Free energy of the lattice gas with at most two particles to a bond on the kagome lattice

The infinite kagome lattice has sites A, B and C in each cell (x,y). The bonds are A–B, A–B(−1,0), A–C, A–C(0,−1), B–C, B–C(1,−1) and their translates, where a bare letter means cell 0. Each site holds n = 0 to 2 particles, and cᵢⱼ is 1 if nᵢ + nⱼ > 2 and otherwise 0. The Boltzmann weight has a factor (1 − cᵢⱼ) for each bond and 2^nᵢ for each site. Z sums these weights on a box of N sites with free boundaries. Bound p = lim (ln Z)/N, which is −βf per site.

Bounds are rounded outwards (lower ones down, upper ones up). Gaps and percentages come from the printed numbers.

Give the states 0, 1, 2 independent probabilities (1/3, 2/3, 0) on every site, which breaks no exclusion. By Gibbs–Bogoliubov, p is at least any state's entropy plus its mean log weight, here 0.63651 + (2/3) ln 2, so p ≥ 1.0986.

Order the sites by y, then x, then letter, and write the weight as a product of one factor W per site, which depends on that site and on a few earlier ones, its shield. Summing over the last site turns its W into a number R(shield), and so on backwards, so each site multiplies Z by between min R and max R. Moving a positive factor from some sites in one W to their translates in another leaves p unchanged, and can make R more even. Each site is numbered 0, and its shield 1, 2, … is the first k of its list.
A: B(−1,0), C(0,−1), C(1,−1), C(−1,0), C(2,−1), C(−2,0)
B: A, C(1,−1), C(2,−1), C(−1,0), C(3,−1), C(−2,0)
C: B, A, C(−1,0), C(2,−1), C(−2,0), C(1,−1)
States that break an exclusion within the shield cannot occur, and are left out.

With nothing moved, only the sites that interact with site 0 matter.
A: With the exclusion already obeyed on 1–2, W = (1 − c₀₁)(1 − c₀₂) · 2^n₀, so R(00) = 1 + 2 + 4 = 7, R(01) = R(10) = R(11) = 1 + 2 = 3, R(02) = R(20) = 1.
B: W = (1 − c₀₁)(1 − c₀₂) · 2^n₀, so R(00) = 1 + 2 + 4 = 7, R(01) = R(10) = R(11) = 1 + 2 = 3, and otherwise R = 1.
C: With the exclusion already obeyed on 1–2, W = (1 − c₀₁)(1 − c₀₂) · 2^n₀, so R(00) = 1 + 2 + 4 = 7, R(01) = R(10) = R(11) = 1 + 2 = 3, R(02) = R(20) = 1.
Hence 1 × 1 × 1 ≤ e^(3p) ≤ 7 × 7 × 7, and 0.000 ≤ p ≤ 1.946.

At k = 2, move factors from 1 of A to 0 of B; 2 of A to 0 of C; 1 of B to 0 of A; 2 of B to 0 of C; 2 of C to 0 of A; 1 of C to 0 of B and 1,2 of A to 0,2 of B.
A: With the exclusion already obeyed on 1–2, W = (1 − c₀₁)(1 − c₀₂) · 2^n₀ · (17/13)^(−n₀² − n₁n₂ + n₁² + n₂²) · (6/7)^(n₀²), so R(00) = 1 + 1.311 + 0.738 = 3.049, R(01) = R(10) = R(11) = 1.308 + 1.714 = 3.022, R(02) = R(20) = 2.924.
B: W = (1 − c₀₁)(1 − c₀₂) · 2^n₀ · (13/17)^(−n₀n₂ + 2n₀²) · (7/6)^(n₁² + n₂²), so R(00) = 2.637, R(01) = 2.951, R(02) = R(20) = 1.853, R(10) = 2.531, R(11) = 1.361 + 2.082 = 3.443, R(12) = R(21) = 2.161, R(22) = 3.432.
C: With the exclusion already obeyed on 1–2, W = (1 − c₀₁)(1 − c₀₂) · 2^n₀ · (13/17)^(n₀² − n₁² − n₂²) · (6/7)^(n₀²), so R(00) = 1 + 1.311 + 0.738 = 3.049, R(01) = R(10) = 1.308 + 1.714 = 3.022, R(02) = R(20) = 2.924, R(11) = 1.710 + 2.242 = 3.952.
Hence, rounding outwards, 2.924 × 1.852 × 2.924 ≤ e^(3p) ≤ 3.050 × 3.443 × 3.952, and 0.920 ≤ p ≤ 1.242.

Next, arbitrary moved factors are optimized for each side separately, the lower one by a local search. The upper bound is then the Markov entropy decomposition, which replaces the entropy per site by that of a site given its shield. Gaps are relative to Δ ≈ 1.12, the midpoint of the best bounds.
k | shield states | p ≥ | p ≤ | gap/Δ | time
2 | 21 | 1.109 | 1.137 | 2.5% | 0.1 s
3 | 63 | 1.1162 | 1.1183 | 0.19% | 0.2 s
4 | 177 | 1.1164 | 1.1176 | 0.11% | 0.4 s
5 | 531 | 1.11670 | 1.11687 | 0.015% | 0.6 s
6 | 1,485 | 1.116744 | 1.116785 | 0.0037% | 4 s

Adding C(1,−1) for A, C(2,−1) for B and C(−1,0) for C at k = 3 divides the gap by 13, while adding C(−1,0) for A, C(−1,0) for B and C(2,−1) for C at k = 4 removes 43% of it. The Bethe approximation, 1.1184, lies 0.14% of Δ above the best upper bound. At k = 5, the upper bound is 1.946 with nothing moved, 1.1679 with one-site factors, 1.11781 with pairs, 1.11689 with triples and 1.11687 with four-site factors, as with all factors.

The local distribution that attains the k = 6 upper bound has, uncertified, ⟨nᵢ⟩ = 0.643, against 0.667 in the product state. With the weight 2^(nᵢ) changed to w^(nᵢ), the bounds on p are these.
w | product state ≥ | k = 5 ≥ | k = 5 ≤
5/4 | 0.810 | 0.83984 | 0.84000
3/2 | 0.916 | 0.94126 | 0.94144
5/3 | 0.980 | 1.00330 | 1.00349
2 | 1.098 | 1.11670 | 1.11687
5/2 | 1.252 | 1.26584 | 1.26598
3 | 1.386 | 1.395900 | 1.396000
5 | 1.791 | 1.795170 | 1.795196